Uncertainty principles compared for a Coulomb-plus-linear potential in three dimensions

A particle in three dimensions has H = −∇² + V with V = r/2 + 1/r (ħ²/2m = 1). E₀ is its lowest energy with angular momentum ℓ = 1. Find which inequalities for the kinetic energy T bound E₀, and how well.

Bounds are rounded outwards (lower ones down, upper ones up). Gaps and percentages come from the rounded numbers as printed.

Writing ψ = rYf(r), with Y a spherical harmonic, makes f a radial function in 5 dimensions, with ∇²f = f″ + 4f′/r and weight r⁴.

The radial field r^q has divergence (q + 4)r^(q − 1), so Cauchy–Schwarz gives 4T⟨r^(2q)⟩ ≥ (q + 4)²⟨r^(q − 1)⟩². The power means ⟨r^k⟩^(1/k) grow with k.

Hardy, q = −1. T ≥ (9/4)⟨1/r²⟩, so H ≥ U = r/2 + 1/r + 9/(4r²), and
  r²(U − 2) = r³/2 − 2r² + r + 9/4 = (r − 7/3)²(r/2 + 11/60) + (3/20)(r − 26/9)² ≥ 0
gives E₀ ≥ 2.

Coulomb, q = 0. With s = 1/⟨1/r⟩, T ≥ 4/s², while ⟨r⟩ ≥ s and ⟨1/r⟩ = 1/s. So ⟨H⟩ ≥ F = s/2 + 1/s + 4/s², and
  s²(F − 34/15) = s³/2 − 34s²/15 + s + 4 = (s − 14/5)²(s/2 + 13/40) + (5/24)(s − 66/25)² ≥ 0
gives E₀ ≥ 34/15 > 2.2666.

Intermediate, q = 1/2. With s = ⟨r⟩, ⟨1/√r⟩² ≥ 1/s and T ≥ 81/(16s²), while ⟨r⟩ = s and ⟨1/r⟩ ≥ 1/s. So ⟨H⟩ ≥ F = s/2 + 1/s + 81/(16s²), and
  s²(F − 479/200) = s³/2 − 479s²/200 + s + 81/16 = (s − 3)²(s/2 + 1/24) + (169/300)(s − 75/26)² ≥ 0
gives E₀ ≥ 479/200 = 2.395.

Heisenberg, q = 1. With s = √⟨r²⟩, T ≥ 25/(4s²). But ⟨r⟩ ≤ s points the wrong way for r/2, so the minimum of s/2 + 1/s + 25/(4s²), about 2.522, is not shown to be a bound. Numerically it lies above E₀.

Upper bound. The mean energy of any trial state is at least E₀. The state f = e^(−a²r²/2) has ⟨rⁿ⁺²⟩/⟨rⁿ⟩ = (n + 5)/(2a²) and ⟨r⟩ = 8/(3√π·a), and kinetic energy 5a²/2. So ⟨H⟩ = 5a²/2 + 4/(3√π·a) + 4a/(3√π), which has a minimum near a = 0.486, and a = 12/25 gives E₀ ≤ 72/125 + 25/(9√π) + 16/(25√π) < 2.5043.

So 2.3950 ≤ E₀ ≤ 2.5043, a gap of 10% of the height above the bottom of the well (1.09). Numerically (uncertified) E₀ ≈ 2.50326. On the same scale the lower bounds 2.0000, 2.2666 and 2.3950 miss it by 46%, 22% and 9.9%, and the upper by 0.095%.